Order of two Bloch levels at Γ in a monoclinic lattice with space group Pm

A particle in the infinite continuum has H = −∇² + V, with

V = 0.4 C₁ − 0.3 C₂ + 0.3 C₃ + 0.2 C₄
C₁ = cos y
C₂ = cos x
C₃ = sin x cos y
C₄ = sin z

The coordinates are the phases bᵢ·r of the cell's reciprocal basis, so ∇² = ∂x² + 0.5∂x∂z + 0.75∂y² + 2∂z², with energies in units of ħ²b₁²/2m. Reciprocal vectors G = (h, j, l) have integer entries, and |G|² = h² + 0.5hl + 0.75j² + 2l².

At Bloch vector k = (0, 0, 0), sector A is odd under (x, y, z) → (x, −y, z). Sector B is even under (x, −y, z). Bound their lowest levels, E_A and E_B, and Δ = E_B − E_A.

Bounds are rounded outwards (lower ones down, upper ones up). Percentages, and bounds on Δ for this V, come from the printed numbers.

Term by term V ≥ −(0.4×1 + 0.3×1 + 0.3×1 + 0.2×1) = −1.2, and subdividing the cell proves V ≥ v = −1.03.

Sector A has symmetrized waves of kinetic energy 0.75, 1.75, 1.75, …, of which ten are needed.

function | kinetic energy t | mean square
f₁ = sin y | 0.75 | 1/2
f₂ = cos x sin y | 1.75 | 1/4
f₃ = sin y sin z | 2.75 | 1/4
f₄ = sin 2y | 3 | 1/2
f₅ = sin(x − z) sin y | 3.25 | 1/4
f₆ = sin x sin 2y | 4 | 1/4
f₇ = cos x sin 2y | 4 | 1/4
f₈ = sin(x + z) sin y | 4.25 | 1/4
f₉ = cos 2x sin y | 4.75 | 1/4
f₁₀ = sin 2x sin 2y | 7 | 1/4

C₁f₁ = (1/2) f₄
C₂f₁ = f₂
C₃f₁ = (1/2) f₆
C₄f₁ = f₃
Vf₁ = −0.3 f₂ + 0.2 f₃ + 0.2 f₄ + 0.15 f₆
C₁f₂ = (1/2) f₇
C₂f₂ = (1/2) f₁ + (1/2) f₉
C₃f₂ = (1/4) f₁₀
C₄f₂ = −(1/2) f₅ + (1/2) f₈
Vf₂ = −0.15 f₁ − 0.1 f₅ + 0.2 f₇ + 0.1 f₈ − 0.15 f₉ + 0.075 f₁₀

So f₁ has energy θ = 0.75, and squared couplings (after normalization) w₂ = 0.3²/2 = 0.045, w₃ = 0.2²/2 = 0.02, w₄ = 0.2² = 0.04 and w₆ = 0.15²/2 = 0.01125. Orthogonal to f₁ and f₂, H ≥ t + v ≥ 1.75 − 1.03 = 0.72. So E = 0.653 is a lower bound if the Schur complement of H − E on f₁ and f₂ is nonnegative. Each other function lowers that by at most the product of its couplings over t + v − E, which leaves 1/2 × [[a, b], [b, c]], with
a = 0.097 − 0.02/1.067 − 0.04/1.317 − 0.01125/2.317 ≥ 0.043
c = 0.5485 − 0.005/1.567 − 0.02/2.317 − 0.005/2.567 − 0.01125/3.067 − 0.0028125/5.317 ≥ 0.5305
b = −0.15
As a > 0 and ac ≥ b², E_A ≥ 0.653. From above, f₁ + u f₂ has energy (0.75 − 0.3 u + 0.875 u²)/(1 + 0.5 u²), and u = 0.29 gives E_A ≤ 0.707.

Sector B starts at t = 0, 0.75, 1, …, of which ten are needed.

function | t | mean square
g₁ = 1 | 0 | 1
g₂ = cos y | 0.75 | 1/2
g₃ = cos x | 1 | 1/2
g₄ = sin x | 1 | 1/2
g₅ = cos x cos y | 1.75 | 1/4
g₆ = sin x cos y | 1.75 | 1/4
g₇ = sin z | 2 | 1/2
g₈ = cos y sin z | 2.75 | 1/4
g₉ = cos 2y | 3 | 1/2
g₁₀ = sin x cos 2y | 4 | 1/4

C₁g₁ = g₂
C₂g₁ = g₃
C₃g₁ = g₆
C₄g₁ = g₇
Vg₁ = 0.4 g₂ − 0.3 g₃ + 0.3 g₆ + 0.2 g₇
C₁g₂ = (1/2) g₁ + (1/2) g₉
C₂g₂ = g₅
C₃g₂ = (1/2) g₄ + (1/2) g₁₀
C₄g₂ = g₈
Vg₂ = 0.2 g₁ + 0.15 g₄ − 0.3 g₅ + 0.2 g₈ + 0.2 g₉ + 0.15 g₁₀

Here θ = 0, and w₂ = 0.4²/2 = 0.08, w₃ = 0.3²/2 = 0.045, w₆ = 0.3²/4 = 0.0225 and w₇ = 0.2²/2 = 0.02. Keeping g₁ and g₂, with E = −0.297 below 1 − 1.03:
a = 0.297 − 0.045/0.267 − 0.0225/1.017 − 0.02/1.267 ≥ 0.0905
c = 0.5235 − 0.01125/0.267 − 0.0225/1.017 − 0.01/2.017 − 0.02/2.267 − 0.005625/3.267 ≥ 0.4437
b = 0.2
As a > 0 and ac ≥ b², E_B ≥ −0.297. From above, g₁ + u g₂ has energy (0.4 u + 0.375 u²)/(1 + 0.5 u²), and u = −0.47 gives E_B ≤ −0.094.

So far −1.004 ≤ Δ ≤ −0.747, which already puts B lower. Now let P project on a sector's n functions of least kinetic energy, listed above or not. Ritz's upper bound ignores the rest. Schur's lower bound keeps the couplings to them, but lowers V to −1.03 among them. Aronszajn's lowers W = V + 1.03 ≥ 0 to WP(PWP)⁻¹PW, and also bounds the second level, which Temple's inequality needs.

sector | n | Ritz (upper) | Schur | Aronszajn | Temple | (upper − best lower)/splitting | time
A | 1 | 0.75 | 0.49 | 0.52 | no bound | 27% | 4 ms
A | 3 | 0.707 | 0.653 | 0.656 | 0.631 | 6.1% | 4 ms
A | 8 | 0.6806 | 0.6732 | 0.6735 | 0.6633 | 0.84% | 4 ms
A | 18 | 0.67563 | 0.67539 | 0.67539 | 0.67441 | 0.029% | 5 ms
A | 41 | 0.6754285 | 0.6754265 | 0.6754265 | 0.6754119 | 0.00024% | 8 ms
B | 1 | 0.00 | −0.50 | −0.43 | no bound | 51% | 5 ms
B | 4 | −0.132 | −0.195 | −0.186 | −0.221 | 6.4% | 4 ms
B | 10 | −0.1603 | −0.1669 | −0.1663 | −0.1777 | 0.71% | 5 ms
B | 23 | −0.16461 | −0.16497 | −0.16496 | −0.16630 | 0.042% | 6 ms
B | 56 | −0.16490101 | −0.16490176 | −0.16490175 | −0.16490903 | 8.8×10⁻⁵% | 11 ms

Hence −0.84033025 ≤ Δ ≤ −0.84032751, and B is lower. Among all the levels at this k (uncertified), E_A is band 2 and E_B is band 1.

First-order perturbation theory gives Δ = −0.75. Second order gives 0.75 − 0.045/1 − 0.02/2 − 0.04/2.25 − 0.01125/3.25 ≈ 0.67376 for A, which is provably too low, by about 0.20% of |Δ|. For B it gives 0 − 0.08/0.75 − 0.045/1 − 0.0225/1.75 − 0.02/2 ≈ −0.17452, which is provably too low, by about 1.1% of |Δ|.

With λV in place of V, the two unrounded second-order sums predict Δ ≈ −0.75 − 0.09828 λ².

λ | predicted | certified Δ
−1 | −0.848 | [−0.841, −0.840]
0.25 | −0.756 | [−0.757, −0.756]
0.5 | −0.775 | [−0.775, −0.774]
1 | −0.848 | [−0.841, −0.840]
2 | −1.14 | [−1.05, −1.04]
4 | −2.32 | [−1.52, −1.51]